Stability against breakup of charges (+2, +1, −1, −1) of masses (∞, 10, 2, 1) in a plane

Four point charges move in a continuous plane, with H = Σ pᵢ²/2mᵢ + Σᵢ<ⱼ qᵢqⱼ/rᵢⱼ and ħ = 1. Particles 1 to 4 have charges +2, +1, −1, −1 and masses ∞, 10, 2, 1. E is the bottom of the spectrum. Labels such as 13 name groups of particles. Is there a bound state, and by how much?

All bounds are rounded outwards (lower ones down, upper ones up), with T and the required −V rounded up. Percentages come from the printed numbers and, except the first trial function's, are rounded down.

By the HVZ theorem the continuum starts at the lowest breakup into two fragments. A trial energy proves binding only against lower bounds on those. A fragment with no attraction counts as 0, and a pair with attraction −g/r and ν = 1/mᵢ + 1/mⱼ has −2g²/ν. Triples are bounded below by a verified local energy (Barta) or by their pairs. Upper bounds come from Gaussians or from their own breakups. Rounded outwards:
13: g = 2, ν = 0.5, energy −16
14: g = 2, ν = 1, energy −8
23: g = 1, ν = 0.6, energy [−3.3334, −3.3333]
24: g = 1, ν = 1.1, energy [−1.8182, −1.8181]
123: [−16.0274, −16.0000], not shown to be below its pair 13
124: [−8.0137, −8.0000], not shown to be below its pair 14
134: [−18.8517, −18.7799], at least 17% below its pair 13
234: [−3.3463, −3.3352], at least 0.053% below its pair 23

The breakups are:
fragments | their charges | energy
134 + 2 | 0, +1 | [−18.8517, −18.7799]
13 + 24 | +1, 0 | [−17.8182, −17.8181]
123 + 4 | +2, −1 | [−16.0274, −16.0000]
14 + 23 | +1, 0 | [−11.3334, −11.3333]
124 + 3 | +2, −1 | [−8.0137, −8.0000]
234 + 1 | −1, +2 | [−3.3463, −3.3352]
12 + 34 | +3, −2 | 0
The lowest is 134 + 2.

A first trial function is exp(−Σ aᵢⱼrᵢⱼ²), with a₁₃ = 25, a₁₄ = 1.9, a₂₃ = 0.029, a₂₄ = 0.0087 and the rest zero. Its kinetic energy is Σaν ≈ (25 × 0.5 + 1.9 × 1 + 0.029 × 0.6 + 0.0087 × 1.1) ≈ 14.43. Each ⟨1/r⟩ is √(2π/Ω), where Ω is the pair's resistance in a network of conductances aᵢⱼ: Ω₁₂ = 26.58, Ω₁₃ = 0.03999, Ω₁₄ = 0.5245, Ω₂₃ = 26.56, Ω₂₄ = 26.86, Ω₃₄ = 0.5642. The potential energy is 2 × 0.4862 − 2 × 12.53 − 2 × 3.461 − 0.4864 − 0.4837 + 3.337 ≈ −28.64. The total, about −14.21, is 25% short of −18.8517.

Sums of such Gaussians, with every aᵢⱼ locally optimized as a random search adds terms, under a growing cap on their widths, give in ball arithmetic the upper bounds U. Margins are relative, and rounded down.
Gaussians | U | margin below −18.8517 | below −18.7799 (no proof) | seconds
1 | −14.25 | −24.5% | −24.2% | 0.08
3 | −17.56 | −6.86% | −6.50% | 0.3
8 | −18.59 | −1.39% | −1.02% | 0.7
20 | −18.9728 | 0.642% | 1.02% | 1.6
60 | −19.1577 | 1.62% | 2.01% | 3.2
200 | −19.1713 | 1.69% | 2.08% | 9.7

U first passes −18.8517 with 20 Gaussians. The system is bound, by at least 0.319. A separate splitting of H into triples gives E ≥ −20.449, so the binding energy is at most 1.67.

In the last trial state (⟨1/r⟩ is rounded so as to raise the energy, and ⟨r⟩ is uncertified):
pairs | qᵢqⱼ | ⟨1/r⟩ | ⟨r⟩ | ⟨r⟩ of the pair alone
12 | +2 | 2.0683 | 0.609 | –
13 | −2 | 15.245 | 0.135 | 0.125
14 | −2 | 5.3138 | 0.396 | 0.250
23 | −1 | 2.3685 | 0.615 | 0.300
24 | −1 | 3.0807 | 0.591 | 0.550
34 | +1 | 4.0892 | 0.433 | –
Its potential energy is thus V ≤ −38.341, and its kinetic energy is found to be T ≤ 2.6134/m₂ + 29.423/m₃ + 4.1990/m₄. For other masses the same state, best dilated, gives E ≤ −V²/(4T). That proves binding if it's below each breakup whose fragments don't have opposite charges, since a 1/r tail binds any that do. For a fragment of three or more, lighter particles keep the lower bound, and ones f times as heavy at worst multiply it by f. For example:
change | T | E ≤ | those breakups ≥ | verdict
m₂ × 0.5 | 19.434 | −18.910 | −18.852 (134 + 2) | bound
m₂ × 0.9 | 19.201 | −19.140 | −18.852 (134 + 2) | bound
m₂ × 1.1 | 19.149 | −19.192 | −18.852 (134 + 2) | bound
m₂ × 2 | 19.042 | −19.299 | −18.852 (134 + 2) | bound
m₃ × 0.9 | 20.807 | −17.662 | −18.852 (134 + 2) | undecided
m₃ × 1.1 | 17.835 | −20.606 | −20.737 (134 + 2) | undecided
m₃ × 2 | 11.817 | −31.099 | −37.704 (134 + 2) | undecided
m₄ × 0.5 | 23.371 | −15.724 | −18.852 (134 + 2) | undecided
m₄ × 0.9 | 19.639 | −18.713 | −18.852 (134 + 2) | undecided
m₄ × 1.1 | 18.791 | −19.557 | −20.737 (134 + 2) | undecided
At the original masses it's enough that −V ≥ 38.023 > √(4 × 19.172 × 18.8517). The repulsions add up to at most 8.226 and can only raise thresholds, so they could all be 3.8% stronger.